The scattering length of the potential e^(−r) + 12r e^(−2r) in the s wave, bounded by its Born series

In the continuum in three dimensions, H = −∇² + g v(r) (ħ = 1, mass ½), with v(r) = e^(−r) + 12r e^(−2r). At zero energy and ℓ = 0 the radial function R approaches 1 − a/r. How tightly do N Born terms confine a at g = 1 and g = −0.31, and what changes with v multiplied by e^(−r)?

Bounds are rounded outwards (lower ones down, upper ones up), as is the limit on the eigenvalues x, but coefficients in formulas go to the nearest. Percentages, except shares of μ, come from the printed numbers.

Expand r R = Σ(−g)ⁿfₙ from the free solution f₀ = r. Later orders are bounded and solve −fₙ₊₁″ = v fₙ with fₙ₊₁(0) = 0. Then a = m₀g − m₁g² + m₂g³ − …, with mₙ = fₙ₊₁(∞).

v f₀ = r e^(−r) + 12r²e^(−2r)
f₁ = 13/2 − (2 + r)e^(−r) − (9/2 + 6r + 3r²)e^(−2r)
m₀ = 13/2 = 6.5
v f₁ = 13e^(−r)/2 − (2 − 77r)e^(−2r) − (9/2 + 30r + 15r²)e^(−3r) − (54r + 72r² + 36r³)e^(−4r)
f₂ = 1651/96 − 13e^(−r)/2 − (75/4 + 77r/4)e^(−2r) + (23/6 + 50r/9 + 5r²/3)e^(−3r) + (135/32 + 333r/32 + 63r²/8 + 9r³/4)e^(−4r)
m₁ = 1651/96 ≈ 17.19792
v f₂ = 1651e^(−r)/96 − (13/2 − 1651r/8)e^(−2r) − (75/4 + 389r/4)e^(−3r) + (23/6 − 1975r/9 − 688r²/3)e^(−4r) + (135/32 + 1805r/32 + 1789r²/24 + 89r³/4)e^(−5r) + (405r/8 + 999r²/8 + 189r³/2 + 27r⁴)e^(−6r)
f₃ = 265962367/5400000 − 1651e^(−r)/96 − (1599/32 + 1651r/32)e^(−2r) + (1003/108 + 389r/36)e^(−3r) + (1727/144 + 4039r/144 + 43r²/3)e^(−4r) − (195773/100000 + 316943r/60000 + 12149r²/3000 + 89r³/100)e^(−5r) − (811/576 + 515r/96 + 219r²/32 + 29r³/8 + 3r⁴/4)e^(−6r)
m₂ = 265962367/5400000 ≈ 49.25229
m₃ ≈ 142.4066, m₄ ≈ 412.3408, m₅ ≈ 1194.213, m₆ ≈ 3458.787

These are moments of a positive measure μ on the eigenvalues x of the Birman–Schwinger kernel K = √v (−∇²)⁻¹ √v, and a = ∫ g dμ/(1 + gx). Here Tr K = 4 and Tr K² = 1249/144 ≈ 8.6736, which exceeds each x², so 0 < x < 1/0.33. For g > −0.33, Jensen's inequality for dμ shows that (13g/2)/(1 + 127g/48) is below a for repulsion and above it for attraction. For x dμ it gives a ≤ 13g/2 − (1651g²/96)/(1 + 2.86385g). For (1 − 0.33x)dμ, whose mean is (m₁ − 0.33m₂)/(m₀ − 0.33m₁) ≈ 1.14548, it gives a ≥ 1.32588g/(1 + 1.14548g) + 5.17412g/(1 + 100g/33). With m₀m₂ − m₁² ≈ 24.372, m₀m₃ − m₁m₂ ≈ 78.606 and m₁m₃ − m₂² ≈ 23.309, the two-point Gauss rule sharpens the first formula to (13g/2 + 3.76670g²)/(1 + 3.22533g + 0.956399g²). Decimals are shown rounded, while these formulas, the Born sums and the bounds use unrounded ones. The tables use such rules for N moments, fixing nodes at the ends of the range as needed (Radau, Lobatto), and gaps are relative to a as found by direct integration.

At g = 1 the series diverges, its radius being below m₀/m₁ ≈ 0.3780:
N | Born sum | lower | upper | gap
1 | 6.500 | 1.61 | 6.50 | 246%
2 | −10.70 | 1.78 | 2.24 | 23%
3 | 38.55 | 1.901 | 2.050 | 7.5%
4 | −103.9 | 1.9813 | 2.024 | 2.2%
5 | 308.5 | 1.9826 | 1.98611 | 0.18%
6 | −885.7 | 1.985572 | 1.98596 | 0.020%
7 | 2573 | 1.985578 | 1.9855977 | 0.00099%
Direct integration (uncertified) gives 1.9855961, so the upper bound has 90% of the slack at N = 4.

At g = −0.31 the sector has no bound state, since 0.31 < 0.33:
N | Born sum | lower | upper | gap
1 | −2.015 | −33.3 | −2.0 | 174%
2 | −3.668 | −29.3 | −11.2 | 101%
3 | −5.135 | −27.2 | −16.7 | 58%
4 | −6.450 | −23.9 | −17.956 | 33%
5 | −7.631 | −18.67 | −18.0045 | 3.7%
6 | −8.691 | −18.040 | −18.006765 | 0.18%
7 | −9.642 | −18.00743 | −18.00680640 | 0.0035%
Direct integration (uncertified) gives −18.00680734, so the four-term sum misses by 64% and the Gauss rule by 0.28%.

With v multiplied by e^(−r):
v f₀ = r e^(−2r) + 12r²e^(−3r)
f₁ = 41/36 − (1/4 + r/4)e^(−2r) − (8/9 + 16r/9 + 4r²/3)e^(−3r)
m₀ = 41/36 ≈ 1.138889
v f₁ = 41e^(−2r)/36 + 41r e^(−3r)/3 − (1/4 + r/4)e^(−4r) − (8/9 + 43r/9 + 13r²/3)e^(−5r) − (32r/3 + 64r²/3 + 16r³)e^(−6r)
f₂ = 5657797/6480000 − 41e^(−2r)/144 − (82/81 + 41r/27)e^(−3r) + (3/128 + r/64)e^(−4r) + (96/625 + 371r/1125 + 13r²/75)e^(−5r) + (20/81 + 74r/81 + 28r²/27 + 4r³/9)e^(−6r)
m₁ = 5657797/6480000 ≈ 0.8731168
m₂ ≈ 0.7168893, m₃ ≈ 0.5935995
Now Tr K = 41/36 ≈ 1.1389, so 0 < x < 1/0.87. For g > −0.87, 0.886443g/(1 + 0.657627g) + 0.252446g/(1 + 100g/87) ≤ a ≤ 41g/36 − 0.873117g²/(1 + 0.821069g). At g = 1 that is 0.6522 ≤ a ≤ 0.6595, around the integrated 0.658103, a gap of 1.1% instead of 7.5%. The Gauss rule (41g/36 + 0.181422g²)/(1 + 0.925937g + 0.0803954g²) gives a ≥ 0.658072. Numerically, the largest x is 1/1.206 instead of 1/0.3453, and its share of μ 91% instead of 90%.